Temple and Schur bounds for Fe₃ as a sulfide-bridged linear trimer

Sites 1, 2 are Fe³⁺ (s = 5/2); site 3 is Fe²⁺ (s = 2). H = Σ J Sᵢ·Sⱼ over 3 bonds (model values, cm⁻¹):
J = 350 on 1–2
J = 150 on 1–3
J = 100 on 2–3
Bound E(S), the lowest energy of total spin S, and find the ground state's spin.

Bounds are rounded outwards (lower ones down, upper ones up), and the terms of Schur's sum are rounded up. Errors and differences come from the printed numbers.

With S(…) summing spins, H is H₀ = 350 S₁·S₂ + 100 S(1,2)·S₃ plus V = 50 S₁·S₃. If S(1,2) has spin a, H₀ has Kambe's levels ε = 125 a(a+1) + 50 S(S+1) − 3362.5. Also 50 S₁·S₃ ≥ −50×2×(5/2 + 1) = −350.

By Weyl, a sector's nth level is at least its nth ε − 350; ρ is this bound for n = 2. Its first Kambe state has ⟨H⟩ = η ≥ E, where each bond of V adds J × projection factors × the dot product of the groups it joins. V's squared elements w to other states follow from 6j symbols, and only nonzero ones are listed. Temple gives E ≥ η − Σw/(ρ − η) if η < ρ. The Schur complement gives E ≥ L if L < ρ and Σ w/(ε − 350 − L) ≤ η − L.

S = 1, 3 multiplets: a = 1 at ε = −3012.5, 2 at −2512.5, 3 at −1762.5.
  η = −3012.5 + 50×(1/2)×(−3) = −3087.5, and ρ = −2862.5.
  To a = 2 at −2512.5: w = 50²×24/5 = 12000
  Temple: E ≥ −3087.5 − 12000/225 ≥ −3140.9.
  Schur: L = −3132.1 works, as 12000/269.6 ≤ 44.511 ≤ 44.6.

S = 2, 5 multiplets: a = 0 at ε = −3062.5, 1 at −2812.5, 2 at −2312.5, 3 at −1562.5, …
  η = −3062.5 + 0 = −3062.5, and ρ = −3162.5.
  To a = 1 at −2812.5: w = 50²×35/2 = 43750
  Temple fails, as η ≥ ρ.
  Schur: L = −3327.6 works, as 43750/165.1 ≤ 265 ≤ 265.1.

Diagonalization certifies −3113.050 ≤ E(1) ≤ −3113.049. Errors from that upper end, relative to η − E ≈ −3087.5 + 3113.049 = 25.549, with Schur and Ritz keeping the lowest Kambe states exactly:
  Weyl: ≥ −3362.5 (976%)
  Temple: ≥ −3140.9 (109%)
  1 state: ≥ −3132.1 (75%), ≤ −3087.5 (100%)
  2 states: ≥ −3113.095 (0.18%), ≤ −3112.74 (1.2%)
With the true second level, about −2621.96, in place of ρ, Temple's formula would give −3087.5 − 12000/465.54 ≈ −3113.28, an error of 0.90%.

For other spins Weyl gives E(0) ≥ −2962.5 from a = 2, E(3) ≥ −2862.5 from a = 1, E(4) ≥ −1962.5 from a = 2, and no less for the rest. That leaves S = 1 and 2 open. With every sector diagonalized, E(2) ≤ −3197.25 and any other spin has E ≥ −3113.05, so 2 is lowest, by at least 84.2 cm⁻¹.